Thermal correlation of the spin-½ XXZ model on the chain at T = 12

The infinite chain has a site at each integer. Bonds join sites that differ by 1. Each site has Pauli matrices X, Y, Z, and H is the sum of XᵢXⱼ + YᵢYⱼ + 4 ZᵢZⱼ over bonds. Bound ⟨Z₁Z₂⟩, where spin 1 is on the site at 0 and spin 2 is on the site at 1, in any equilibrium state at temperature T = 12 that has all of H's symmetries.

Bounds are rounded outwards (lower ones down, upper ones up), unless marked "about". Gaps come from the printed numbers.

In equilibrium no local operator a can lower the free energy, which gives the energy–entropy balance ⟨a†[H,a]⟩/T ≥ ⟨a†a⟩ ln(⟨a†a⟩/⟨aa†⟩). The right side is convex, and so at least its tangent (1 + t)⟨a†a⟩ − c⟨aa†⟩ whenever c ≥ eᵗ.

Let spins 3 and 4 be those at positions −1 and 2. Then [H, X₁] = −2iZ₁Y₂ − 2iZ₁Y₃ + 8iY₁Z₂ + 8iY₁Z₃ and [H, Z₁] = −2iY₁X₂ − 2iY₁X₃ + 2iX₁Y₂ + 2iX₁Y₃, and so on. Symmetry, with complex conjugation, reduces the averages needed below to m₁ = ⟨Z₁Z₂⟩, m₂ = ⟨X₁X₂⟩, m₃ = ⟨Z₂Z₃⟩ and m₄ = ⟨X₂X₃⟩. Each inequality is scaled to whole numbers.

For a lower bound:
a = X₁X₂ − Y₁Y₂ has ⟨a†a⟩ = 2 + 2m₁, ⟨aa†⟩ = 2 + 2m₁ and ⟨a†[H,a]⟩ = −32m₁ − 8m₂ − 32m₃, and with t = 0, c = 1 gives −4m₁ − m₂ − 4m₃ ≥ 0.
a = X₂ + X₁ + iY₁Z₂ + iZ₁Y₂ has ⟨a†a⟩ = 4 − 4m₁ + 8m₂, ⟨aa†⟩ = 4 + 4m₁ and ⟨a†[H,a]⟩ = 24 − 56m₁ + 32m₂ + 32m₃ − 16m₄, and with t = 1, c = 11/4 gives 15 + 43m₁ − 40m₂ + 8m₃ − 4m₄ ≥ 0.
a = X₂ − X₁ − iY₁Z₂ + iZ₁Y₂ has ⟨a†a⟩ = 4 − 4m₁ − 8m₂, ⟨aa†⟩ = 4 + 4m₁ and ⟨a†[H,a]⟩ = 40 − 72m₁ − 96m₂ + 32m₃ + 16m₄, and with t = 3/2, c = 9/2 gives 17 + 33m₁ + 18m₂ + 4m₃ + 2m₄ ≥ 0.
Added with weights 9, 2, 5, these make 115 + 215m₁ + m₂ + 2m₄ ≥ 0. As no m exceeds 1 in size, m₁ ≥ −118/215, about −0.549.

For an upper bound:
a = X₁X₂ + Y₁Y₂ has ⟨a†a⟩ = 2 − 2m₁, ⟨aa†⟩ = 2 − 2m₁ and ⟨a†[H,a]⟩ = −32m₁ − 8m₂ + 32m₃, and with t = 0, c = 1 gives −4m₁ − m₂ + 4m₃ ≥ 0.
a = X₂ + X₁ − iY₁Z₂ − iZ₁Y₂ has ⟨a†a⟩ = 4 + 4m₁, ⟨aa†⟩ = 4 − 4m₁ + 8m₂ and ⟨a†[H,a]⟩ = −24 − 56m₁ − 16m₂ − 32m₃, and with t = −1/8, c = 23/26 gives −153 − 913m₁ + 448m₂ − 208m₃ ≥ 0.
a = X₂ − X₁ + iY₁Z₂ − iZ₁Y₂ has ⟨a†a⟩ = 4 + 4m₁, ⟨aa†⟩ = 4 − 4m₁ − 8m₂ and ⟨a†[H,a]⟩ = −40 − 72m₁ − 16m₂ − 32m₃, and with t = −1/2, c = 5/8 gives −17 − 63m₁ − 38m₂ − 16m₃ ≥ 0.
Added with weights 88, 1, 9, these make −306 − 1832m₁ + 18m₂ ≥ 0. As no m exceeds 1 in size, m₁ ≤ −36/229, about −0.157.

Imposing this for every a on k connected sites, at 12 equally spaced t up to ±1.1, with stationarity and positive density matrices on k + 1 sites, is a semidefinite program. Gaps are relative to the size of a 14-site cluster's uncertified −0.32.
k | shapes of k sites | unknown averages | m₁ ≥ | m₁ ≤ | gap | time
1 | 1 | 2 | −1.000 | 0.115 | 348% | 0.3 s
2 | 1 | 4 | −0.537 | −0.170 | 115% | 0.09 s
3 | 1 | 15 | −0.410 | −0.258 | 48% | 0.4 s
4 | 1 | 37 | −0.363 | −0.294 | 22% | 6 s

At k = 4, the range is [−0.965, 1.000] without the balance inequalities, [−0.949, −0.294] with only the negative t, [−0.363, −0.202] with only the positive t, and [−0.390, −0.287] with four t up to ±0.9. Leaving out stationarity gives [−0.364, −0.290]. At other temperatures, with the t spaced to suit, it is [−0.085, −0.082] at T = 48, [−0.173, −0.160] at T = 24, [−0.742, −0.442] at T = 6 and [−0.934, −0.505] at T = 3.